The saturation field of the spin-(½, 1) XXZ bond-alternating chain with single-ion anisotropy

Each cell n ∈ ℤ has spins aₙ and bₙ of lengths ½ and 1 (ħ = 1), and

H = H₀ − h Sᶻ_total, with H₀ = Σₙ [aˣₙbˣₙ + aʸₙbʸₙ + 2 aᶻₙbᶻₙ − (bˣₙaˣₙ₊₁ + bʸₙaʸₙ₊₁) − 2 bᶻₙaᶻₙ₊₁ − 0.25 (bᶻₙ)²].

Bracket h_sat, the least h at which the polarized state is a ground state.

Bounds and percentage ranges are rounded outwards (lower ends down, upper ends up), but values after ≈ are rounded to the nearest. Excesses come from the printed numbers.

The polarized state has ⟨H₀⟩ = 2 × 1/2 − 2 × 1/2 − 0.25 × 1 = −0.25 per cell. A magnon (one spin lowered by a step) of momentum k costs an eigenvalue of h + T, where the Hermitian matrix T has

T_aa = 0, T_bb = 0.25, T_ab = √2 (0.5 − 0.5 e^(−ik)).

With u = cos k, det(h + T) = h² + 0.25h + u − 1. This is h(h + 0.25) at k = 0 and h² + 0.25h − 2 at k = π. Over all k, the largest root in h occurs at k = π. Below it a magnon lowers the energy, so h_sat ≥ h₁ = (−1 + √129)/8 ≈ 1.29473.

For each spin let ν = s − Sᶻ and β = S⁺/√(2s). Then, summing the quadratic form over sites, H = const + β†(h + T)β + V, with

V = Σₙ [2 ν(aₙ)ν(bₙ) − 2 ν(bₙ)ν(aₙ₊₁) + (h − 0.25) ν(bₙ)(ν(bₙ) − 1)/2].

Magnons attract through ν(bₙ)ν(aₙ₊₁), so h₁ might not suffice.

N magnons that change H₀ by E prove h_sat ≥ −E/N. A site named twice is lowered twice. On Bloch sums of the magnon pairs a₁a₂, b₁b₁, b₁a₂ and b₁b₂ with momentum π, H₀ changes by [[0, 0, 0.5√2, 0], [0, 0, −0.5√2, 0], [0.5√2, −0.5√2, −1.75, 0.5√2], [0, 0, 0.5√2, 0.5]], with lowest level at most −2.3507, so h_sat ≥ 1.1753, not yet above h₁. Each row below limits the span from the first magnon to the last, in sites ordered a₁, b₁, a₂, …, which cramps the larger N.

N | greatest span | states | momentum | mean span | h_sat ≥ | above h₁?
2 | 48 | 97 | 0 | 2.5 | 1.3265 | yes
3 | 24 | 600 | π | 1.1 | 1.4181 | yes
4 | 12 | 644 | 0 | 7.0 | 1.3748 | yes
5 | 8 | 404 | π | 5.7 | 1.3588 | yes
6 | 6 | 144 | 0 | 5.0 | 1.4120 | yes

The three magnons favour b₁b₁a₂ (91%), a₁b₁a₂ (3.0%) and b₁b₁b₂ (2.9%), with the rest spread over other configurations.

From above, H is the sum of the translates of

K = aˣ₂bˣ₂ + aʸ₂bʸ₂ + 2 aᶻ₂bᶻ₂ − (bˣ₁aˣ₂ + bʸ₁aʸ₂) − 2 bᶻ₁aᶻ₂ − (1/8) [(bᶻ₁)² + (bᶻ₂)²] − h[aᶻ₂ + (1/2) (bᶻ₁ + bᶻ₂)],

whose polarized state lies below all its states with 1, 2, 3 and 4 magnons beyond h ≈ 2.245, 2.123, 1.101 and 0.565 respectively (no larger number needs more than the highest of these), so h_sat ≤ 2.245. Longer runs of sites, and added terms that cancel between translates, give these upper bounds:

best cluster tried of each length | equal shares | best terms added | excess over 1.4181 | time
b₁a₂b₂ | 2.245 | 1.442 | 1.7% | 0.03 s
b₁…a₃ | 3.033 | 1.433 | 1.1% | 0.04 s
b₁…b₃ | 1.846 | 1.4236 | 0.39% | 0.09 s
a₁…b₃ | 2.195 | 1.4236 | 0.39% | 0.1 s
b₁…b₄ | 1.721 | 1.4201 | 0.14% | 1 s

So 1.4181 ≤ h_sat ≤ 1.4201, which exceeds h₁ by 9.5 to 9.7%. The lower bound comes from the row with N = 3 and greatest span 24, and the upper from the row b₁…b₄, by separate certificates that are not printed.

With coupling g on (bᶻₙ)², and 2, 3 and 4 magnons kept within spans of only 32, 16 and 10 sites, which can understate or hide their binding:

g | h₁ | reached at | from 2 to 4 magnons | best upper bound on a₁…b₃
−0.125 | (−1 + 3√57)/16 ≈ 1.3531 | k = π | 1.4237 (N = 3) | 1.4324
−0.375 | (−3 + √521)/16 ≈ 1.2391 | k = π | 1.4144 (N = 3) | 1.4180
−0.5 | (−1 + √33)/4 ≈ 1.1861 | k = π | 1.4113 (N = 3) | 1.4139
−0.75 | (−3 + √137)/8 ≈ 1.0881 | k = π | 1.4063 (N = 3) | 1.4078
−1 | 1 | k = π | 1.4022 (N = 3) | 1.4031